Bose–Hubbard model on the triangular lattice at fixed chemical potential: moment bootstrap

Each site of the infinite triangular lattice holds any number of bosons, n = b†b. A site has 6 neighbours.
H = −Σ_⟨ij⟩ (b_i†b_j + h.c.) + 3 Σ n_i(n_i − 1) − Σ n_i.
Bound e, the lowest energy per site over all particle numbers.

Bounds and proved ranges are rounded outwards (lower ends down, upper ends up). Gaps come from the rounded bounds.

For a first lower bound, dropping (b_i − b_j)†(b_i − b_j) ≥ 0 from every bond leaves 3n(n − 1) − 7n on each site. For n = 0, 1, 2, … this convex function starts 0, −7, −8, −3, 8, so e ≥ −8.

Trial states give the upper bounds −5.240 from a mean-field product with ⟨n⟩ = 1.42 and |⟨b⟩| = 1.14; −5.272 from a product of clusters of 4 sites.

The bootstrap works with the moments of a large periodic lattice's ground state, which stays a ground state when averaged over the space group, complex conjugation and the global phase. Let 1 be a neighbour of site 0, and average over the choices. Then
e = −⟨n⟩ + 3⟨b†²b²⟩ − 6⟨b₀†b₁⟩.
Minimizing this under constraints that the ground state obeys gives a lower bound. For any operators O, the matrix ⟨O†O′⟩ is positive (positivity), and ⟨[H, O]⟩ = 0 (stationarity). As no O can lower the energy, the matrix G(O, O′) = ½⟨O†[H, O′] + O′†[H, O]⟩ is positive too (stability). For example,
G(b, b) = ⟨n⟩ − 6⟨b†²b²⟩ + 6⟨b₀†b₁⟩
G(b†, b†) = −1 + 11⟨n⟩ + 6⟨b†²b²⟩ − 6⟨b₀†b₁⟩
G(n, n) = 6⟨b₀†b₁⟩
G(b², b²) = −4⟨b†²b²⟩ − 12⟨b†³b³⟩ + 12⟨b₀†²b₀b₁⟩
G(b†b², b†b²) = −5⟨b†²b²⟩ − 17⟨b†³b³⟩ − 6⟨b†⁴b⁴⟩ + 12⟨b₀†²b₀b₁⟩ + 6⟨b₀†³b₀²b₁⟩
G(b†², b†²) = 8 + 88⟨n⟩ + 76⟨b†²b²⟩ + 12⟨b†³b³⟩ − 24⟨b₀†b₁⟩ − 12⟨b₀†²b₀b₁⟩
G(b, b†b²) = −5⟨b†²b²⟩ − 6⟨b†³b³⟩ + 6⟨b₀†²b₀b₁⟩

The first rung is positivity for the operators 1, b₀², b₀³, and b, b† and n on site 0 and its 6 neighbours. Later rungs add stationarity and stability, which grow with the moments in use, and these groups of operators with their adjoints (not counting any that the first rung has):
hops (12 operators): b_i†b_j, n_j on bonds at site 0
far (24 operators): b within two steps
cubics (62 operators): b_i, n_i b_i, n_i b_j, b_i†b_j² on the hops' bonds
pairs (25 operators): b_i², b_i b_j there
quartics (37 operators): b_i†²b_i², b_i†²b_i b_j, n_i n_j there
integers: ⟨O†(n₀ − m)(n₀ − m − 1)O′⟩ is positive, for m = 0…3 and O of degree 2 or less
Each dual certificate is checked in interval arithmetic. Its residual is controlled by a priori bounds ⟨b†ᵏbᵏ⟩ ≤ 2.2, 2.6, 3.5, 5.5, … for k = 1, 2, …, which follow from G(bᵏ, bᵏ) ≥ 0.

Each row keeps the earlier constraints. Where there was a choice, the first column shows the gap that each candidate would leave, and the best was taken. Gaps to −5.272 are relative to the size of the best trial state's hopping energy, which is 7.77.
gap if added | added | moments | largest matrix | e ≥ | gap | seconds (other candidates excluded)
– | first rung | 9 | 8 | −8.334 | 39% | 0.03
– | stationarity and stability | 14 | 8 | −8.334 | 39% | 0.03
hops 7.2%, far 39%, cubics 8.8%, pairs 39%, quartics 29%, integers 35% | hops | 61 | 20 | −5.831 | 7.2% | 0.08
far 7.2%, cubics 4.5%, pairs 5.2%, quartics 4.0%, integers 7.2% | quartics | 168 | 57 | −5.585 | 4.0% | 0.2
far 4.0%, cubics 3.6%, pairs 4.0%, integers 3.9% | cubics | 406 | 57 | −5.555 | 3.6% | 1
far 2.8%, pairs 3.6%, integers 3.6% | far | 527 | 57 | −5.486 | 2.8% | 2
pairs 2.7%, integers 2.7% | pairs | 527 | 57 | −5.485 | 2.7% | 3
– | integers | 527 | 57 | −5.484 | 2.7% | 3
The last rung has 51 stationarity equations. Its gap is 5.4% without stability, 4.5%* without quartics, 3.9% without cubics, 3.8% without hops, 3.6% without far, 2.8% without stationarity and still 2.7% without pairs or without integers. An asterisk means that the solver stalled short of the optimum, and the entry is the best that was certified with those constraints or some of them.

Some optimal moments of the first and last rungs follow. They are uncertified, and quantities at an optimum use their unrounded values. Extremizing a moment on the last rung, with the energy held below the best trial state's, proves a range for it. A dash marks a first-rung moment that isn't in e.
moment | first rung | last rung | proved range
⟨n⟩ | 1.67 | 1.43 | 1.34 to 1.51
⟨b†²b²⟩ | 1.11 | 1.29 | 1.10 to 1.44
⟨b₀†b₁⟩ | 1.67 | 1.32 | 1.20 to 1.38
⟨n₀n₁⟩ | – | 1.97 | 1.73 to 2.17
⟨b†³b³⟩ | – | 0.70 | 0.52 to 0.83
At the last optimum, G(b, b†b²)² ≤ G(b, b) G(b†b², b†b²) reads 1.66² ≤ 1.62 × 4.40. The density is strictly between 1 and 2, which excludes a Mott insulator of integer filling. In all, −5.484 ≤ e ≤ −5.272. Fitted to the last rung's moments, the operator A ≈ b₀ + 0.44n₀b₀ − 0.24 Σ_j b_j + 0.017n₀ Σ_j b_j − 0.031 Σ_j n_j b_j has ⟨A†A⟩ = 0.00080 before rounding, against 1.4 for its first term alone, so its square is a nearly tight constraint.

With stationarity, stability, hops, quartics and cubics added, at other chemical potentials:
coefficient of Σ n | e ≥ | trial state's e | ⟨n⟩
2 | −2.04 | −1.82 | 0.72 to 0.99
1/2 | −3.60 | −3.34 | 1.01 to 1.26
−5/2 | −7.92 | −7.59 | 1.55 to 1.79
−4 | −10.67 | −10.33 | 1.82 to 2.05